Weighted cluster bounds for the extended Hubbard model on the lattice of corner-sharing octahedra at n = 14/9

Spin-½ electrons move on an infinite three-dimensional lattice with sites A, B and C in each cell. Each cell's bonds, with the far end's cell offset in brackets, are A–B, A–C, B–C, A–B(1,0,0), A–C(1,0,0), B–A(0,1,0), B–C(0,1,0), C–A(0,0,1), C–B(0,0,1), A–C(1,0,−1), A–B(1,−1,0), B–C(0,1,−1). Each site has eight bonds.

  H = Σ_bonds [−t T_ij + V n_i n_j] + Σ_sites U d_i,

with T_ij = Σ_σ (c†_iσ c_jσ + h.c.), n_i = n_i↑ + n_i↓ and d_i = n_i↑ n_i↓. Here t = 1, V = 1 and U = 3. There are n = 14/9 electrons per site, or 14/3 per cell, and e is the ground-state energy per site. How well do clusters of 2 to 9 sites bound e from below?

Bounds are rounded outwards (lower ones down, upper ones up), and levels are rounded down unless marked “about”. Unless stated otherwise, gaps and percentages come from the printed numbers.

Single bonds. Sharing each site's terms equally among its bonds writes H as a sum of two-site operators h.
  12 per cell: h = −T_12 + n_1 n_2 + 0.375(d_1 + d_2). Its covalent and even ionic singlets form [[1, −2], [−2, 0.375]]. With N = 0 to 4 electrons the lowest levels are 0, −1, 0.6875 − 0.0625√1049 ≥ −1.3368, 1.375 and 4.75.
A bond holds N = 28/9 on average, and the cheapest mixture has N = 3 and 4, with weights 8/9 and 1/9, so e ≥ 4 × [8/9 × (1.375) + 1/9 × (4.75)] = 7.0000.

Upper bounds come from trial states. Uncorrelated sites, filled at random so as to minimize just the on-site terms, have energy 919/81. A Hartree–Fock state with no appreciable local spins and about equal densities on all sites gives e ≤ 9.9962. Separate rods holding 9/16 of the bonds, in matrix-product states of bond dimension 50, give e ≤ 10.2832. A gap is the distance from a lower bound to 9.9962, relative to the energy 919/81 − 9.9962 ≈ 1.3495 gained over the uncorrelated sites.

Anderson's clusters. Averaging a ground state over the lattice's symmetries keeps its energy and gives equivalent terms equal means. All sites are equivalent. So if a cluster operator h has the same total coefficient, for each type of term, as one cell of H − μ Σ n_i, then 3e − (14/3)μ = ⟨h⟩, which is at least the lowest level λ of h over all sectors of particle number and Sᶻ. Each bound has its own best μ, and a cluster's means refer to a mixture of the lowest states of h with the right density. The table gives the lower bound on e when each total is shared equally, and when the shares are optimized. Sites are named by position, so B100 is site B of cell (1,0,0).
row | sites | shape | bonds | largest sector | equal weights | optimized | gap | seconds
(a) | A000 B000 C000 | triangle | 3 | 9 | 9.1471 | 9.1471 | 63% | <0.1
(b) | A011 B101 C110 A111 | two triangles | 5 | 36 | 8.3135 | 9.2464 | 56% | <0.1
(c) | A011 B101 C110 A111 B111 | four triangles | 8 | 100 | 8.7360 | 9.3793 | 46% | 0.1
(d) | A011 B101 C110 A111 B111 C111 | eight triangles | 12 | 400 | 9.4676 | 9.4676 | 39% | 0.2
(e) | A011 B011 B101 C110 A111 B111 C111 | eight triangles, one dangling site | 13 | 1225 | 8.3888 | 9.4693 | 39% | 1
(f) | A011 B011 C011 B101 C110 B111 C111 | five triangles | 11 | 1225 | 6.4539 | 9.4138 | 43% | 1
(g) | A011 B011 A021 B101 C110 A111 B111 C111 | eight triangles, four 4-rings | 15 | 4900 | 8.2659 | 9.4713 | 39% | 5
(h) | A010 A011 B100 B101 A110 B110 C110 A111 | six triangles | 13 | 4900 | 6.2499 | 9.4339 | 42% | 4
(i) | A011 A012 B101 B102 C110 A111 B111 C111 A112 | ten triangles | 17 | 15876 | 7.2791 | 9.4980 | 37% | 36
(j) | A010 A011 B100 B101 A110 B110 C110 A111 B111 | eight triangles | 16 | 15876 | 6.6451 | 9.4736 | 39% | 36
With equal weights (b), (c), (e), (f), (g), (h), (i) and (j) each lose to some smaller cluster. Optimized, (e) with 7 sites beats every equal-weight row.

Number the sites as listed, from 1. Row (b) has bonds 12 13 23 24 34. Its optimized weights, at μ = 19.11, round to
  h = −8.01(T_12 + T_13 + T_24 + T_34)/4 − 3.99 T_23 + 1.44(d_1 + d_4)/2 + 7.56(d_2 + d_3)/2 + 8.22(n_1 n_2 + n_1 n_3 + n_2 n_4 + n_3 n_4)/4 + 3.78 n_2 n_3 − 17.78(n_1 + n_4)/2 − 39.55(n_2 + n_3)/2.
With 0, 1, 2, … electrons the lowest levels are about 0.00, −24.77, −46.00, −54.50, −59.30, −60.51, −61.447, −61.435, −57.66. The proved minimum gives e ≥ [−61.4474 + 19.11 × 14/3]/3 = 9.2442. A separate certificate, not shown, has less rounded coefficients, and its own minimum over all particle numbers gives 9.2464.

Row (c) has bonds 12 13 15 23 24 34 35 45. Its optimized weights, at μ = 19.13, round to
  h = −4.19(T_12 + T_15 + T_24 + T_45)/4 − 7.81(T_13 + T_23 + T_34 + T_35)/4 + 4.45(d_1 + d_2 + d_4 + d_5)/4 + 4.55 d_3 + 1.93(n_1 n_2 + n_1 n_5 + n_2 n_4 + n_4 n_5)/4 + 10.07(n_1 n_3 + n_2 n_3 + n_3 n_4 + n_3 n_5)/4 − 33.02(n_1 + n_2 + n_4 + n_5)/4 − 24.37 n_3.
The levels are about 0.00, −25.38, −46.51, −50.85, −54.41, −56.91, −59.33, −61.136, −61.140, −60.92, −57.78. The proved minimum gives e ≥ [−61.1405 + 19.13 × 14/3]/3 ≥ 9.3776. A separate certificate with less rounded coefficients gives 9.3793.

Row (g) has bonds 12 14 15 17 18 23 37 45 46 48 56 57 67 68 78. In its certificate, at μ = 18.98, h is the sum over rows of the coefficient times the average of the operators.
operators | equal share | mean at equal shares (uncertified) | optimized coefficient, rounded
T_ij, total −12:
  T_12, T_37 | 2/15 | 0.45 | −0.13
  T_14, T_67 | 2/15 | 0.59 | −1.99
  T_15, T_18, T_57, T_78 | 4/15 | 0.73 | −3.93
  T_17 | 1/15 | 0.73 | −0.98
  T_23 | 1/15 | 0.04 | 0
  T_45, T_48, T_56, T_68 | 4/15 | 0.20 | −3.97
  T_46 | 1/15 | 0.37 | −1
d_i, total 9:
  d_1, d_7 | 1/4 | 0.16 | 2.98
  d_2, d_3 | 1/4 | 0.95 | 0.03
  d_4, d_6 | 1/4 | 0.76 | 3
  d_5, d_8 | 1/4 | 0.67 | 2.99
n_i n_j, total 12:
  n_1 n_2, n_3 n_7 | 2/15 | 1.67 | −0.05
  n_1 n_4, n_6 n_7 | 2/15 | 1.48 | 2.06
  n_1 n_5, n_1 n_8, n_5 n_7, n_7 n_8 | 4/15 | 1.35 | 4.06
  n_1 n_7 | 1/15 | 0.68 | 1.07
  n_2 n_3 | 1/15 | 3.82 | −0.01
  n_4 n_5, n_4 n_8, n_5 n_6, n_6 n_8 | 4/15 | 2.88 | 3.88
  n_4 n_6 | 1/15 | 3.07 | 0.99
n_i, total −56.94:
  n_1, n_7 | 1/4 | 0.87 | −19.33
  n_2, n_3 | 1/4 | 1.95 | 0.08
  n_4, n_6 | 1/4 | 1.76 | −18.84
  n_5, n_8 | 1/4 | 1.64 | −18.85
The levels are about 0.00, −13.46, −26.03, −34.04, −41.36, −47.21, −52.40, −56.22, −59.37, −60.129, −60.173, −60.171, −60.168, −60.156, −60.133, −58.88, −56.88. The proved minimum gives e ≥ [−60.1727 + 18.98 × 14/3]/3 ≥ 9.4668. A separate certificate with less rounded coefficients gives 9.4713. Equal weights let ⟨n_2 n_3⟩ exceed ⟨n_1 n_7⟩ by 3.14, and the optimum brings both to about 2.36.

Reweighting (g) gains 1.2054, or 70% of its gap at equal weights. By the unrounded bounds of separate runs, reweighting only n_i gives 78% of that gain, only n_i n_j gives 74%, only d_i gives 73% and only T_ij gives 47%. Reweighting all but n_i gives 88%, all but n_i n_j gives 95%, all but d_i gives 98% and all but T_ij gives 83%.

The gap 0.5249 of (g) splits among the terms of H by the difference of their uncertified means:
term | coefficient per site | mean in the bound | in the best trial state | part of the gap
T_ij | −4 | 0.4364 | 0.3584 | 0.312
d_i | 3 | 0.5914 | 0.6049 | 0.041
n_i n_j | 4 | 2.3607 | 2.4037 | 0.172

Result: 9.4980 ≤ e ≤ 9.9962, a gap of 37%. The lower bound comes from row (i), by a separate certificate that is not shown.